An electron around a charged core in a spherical shell with a Robin wall: local-energy bounds

In effective atomic units, H = −½∇² + 1/r acts in the 3D continuum region 2 < r < 6, with ∂ψ/∂r = −0.25ψ at r = 2 and ψ = 0 at r = 6. Bound E, the lowest level with ℓ = 0, from both sides. Levels are counted within that sector.

Bounds, including intermediate ones, are rounded outwards (lower ones down, upper ones up). Gaps and shortfalls come from the printed numbers.

Since 1/r ≥ 1/6, and the lowest level without it is at least 0.1286, E ≥ 0.2952.

Put r = 2 + 4x and write the radial function as f(x)/r. On 0 < x < 1,
  Hf = [−(1 + 2x)f″ + 16f]/(32 + 64x).
The boundary conditions are f′(0) = f(0) and f(1) = 0. If f > 0 inside, E lies between the extremes of the local energy e = Hf/f (Barta). For e to stay finite, f needs f″(1) = 0.

For f = a₀ + a₁x + a₂x² + a₃x³ that means a₀ − a₁ = 0, a₀ + a₁ + a₂ + a₃ = 0 and a₂ + 3a₃ = 0, so f = 1 + x − 3x² + x³ = (1 − x)(1 + 2x − x²). Then e = (11 + 22x − 8x²)/(16 + 64x + 48x² − 32x³), which is least at x = 1 and greatest at x = 0, so 25/96 ≤ E ≤ 0.6875.

Degree 4 allows:
  f = (1 − x)(1 + 2x + 2x² − 2x³) = 1 + x − 4x³ + 2x⁴,
  f′ = 1 − 12x² + 8x³,
  f″ = −24x + 24x²,
  (32 + 64x)·Hf = 16 + 40x + 24x² − 112x³ + 32x⁴,
  e = (2 + 7x + 10x² − 4x³)/(4 + 16x + 24x² + 8x³ − 16x⁴).
Expand both polynomials in x^j(1 − x)^(4 − j):
j | numerator | denominator | ratio
0 | 2 | 4 | 0.500
1 | 15 | 32 | 0.469
2 | 43 | 96 | 0.448
3 | 45 | 120 | 0.375
4 | 15 | 36 | 0.417
The denominators are positive, so f has no other zero and e is a weighted mean of the ratios. Rows 3 and 0 prove 0.375 ≤ E ≤ 0.500. Subdivision sharpens that to 0.402 ≤ E ≤ 0.500, with e least near x = 0.77.

Degree 8 does better:
  f = (1 − x)(17 + 34x + 51x² − 33x³ + 4x⁴ − 37x⁵ + 29x⁶ − 6x⁷) = 17 + 17x + 17x² − 84x³ + 37x⁴ − 41x⁵ + 66x⁶ − 35x⁷ + 6x⁸,
  f′ = 17 + 34x − 252x² + 148x³ − 205x⁴ + 396x⁵ − 245x⁶ + 48x⁷,
  f″ = 34 − 504x + 444x² − 820x³ + 1980x⁴ − 1470x⁵ + 336x⁶,
  (32 + 64x)·Hf = 238 + 708x + 836x² − 1412x³ + 252x⁴ − 3146x⁵ + 3660x⁶ − 1232x⁷ + 96x⁸,
  e = (119 + 473x + 891x² + 185x³ + 311x⁴ − 1262x⁵ + 568x⁶ − 48x⁷)/(272 + 1088x + 1904x² + 1104x³ − 992x⁴ − 464x⁵ − 720x⁶ + 832x⁷ − 192x⁸).
Expand both polynomials in x^j(1 − x)^(8 − j):
j | numerator | denominator | ratio
0 | 119 | 272 | 0.43750
1 | 1425 | 3264 | 0.43658
2 | 7534 | 17136 | 0.43966
3 | 22128 | 50608 | 0.43724
4 | 39486 | 90208 | 0.43772
5 | 42871 | 98000 | 0.43746
6 | 27128 | 62000 | 0.43755
7 | 9080 | 20768 | 0.43721
8 | 1237 | 2832 | 0.43679
Rows 1 and 2 prove 0.43658 ≤ E ≤ 0.43966. Subdivision sharpens that to 0.43679 ≤ E ≤ 0.43794, with e least at x = 1.

The next level in the sector is Δ ≈ 0.613 higher. Polynomials fitted to flatten e about a numerical solution's energy, checked exactly, give:
degree | lower | upper | gap/Δ | seconds
5 | 0.425 | 0.450 | 0.041 | 0.008
7 | 0.4369 | 0.4384 | 0.0024 | 0.01
9 | 0.437607 | 0.437683 | 1.2e-4 | 0.01
11 | 0.4376406 | 0.4376477 | 1.2e-5 | 0.02
14 | 0.43764401 | 0.43764417 | 2.6e-7 | 0.02

At E ≈ 0.4376 the eigenfunction's series begins 1 + x + 0.998x² − 5.00x³ + 2.83x⁴ − 5.30x⁵, and f/17 begins 1 + x + x² − 4.94x³ + 2.18x⁴ − 2.41x⁵. The printed f of degree 8 has ⟨r⟩ ≈ 3.552, against 3.552 for the eigenfunction (both uncertified). Its bounds are 0.0019 Δ apart, while its mean energy is only 5.6e-8 Δ above E (from unrounded values). The comparison bound falls short of the best upper bound by 0.23 Δ (potential's minimum).

Local-energy bounds on the same level as the outer wall moves:
outer wall's r | lower | upper
4.8 | 0.58877 | 0.58878
5.6 | 0.47672 | 0.47673
6 | 0.43764 | 0.43765
7.2 | 0.35294 | 0.35295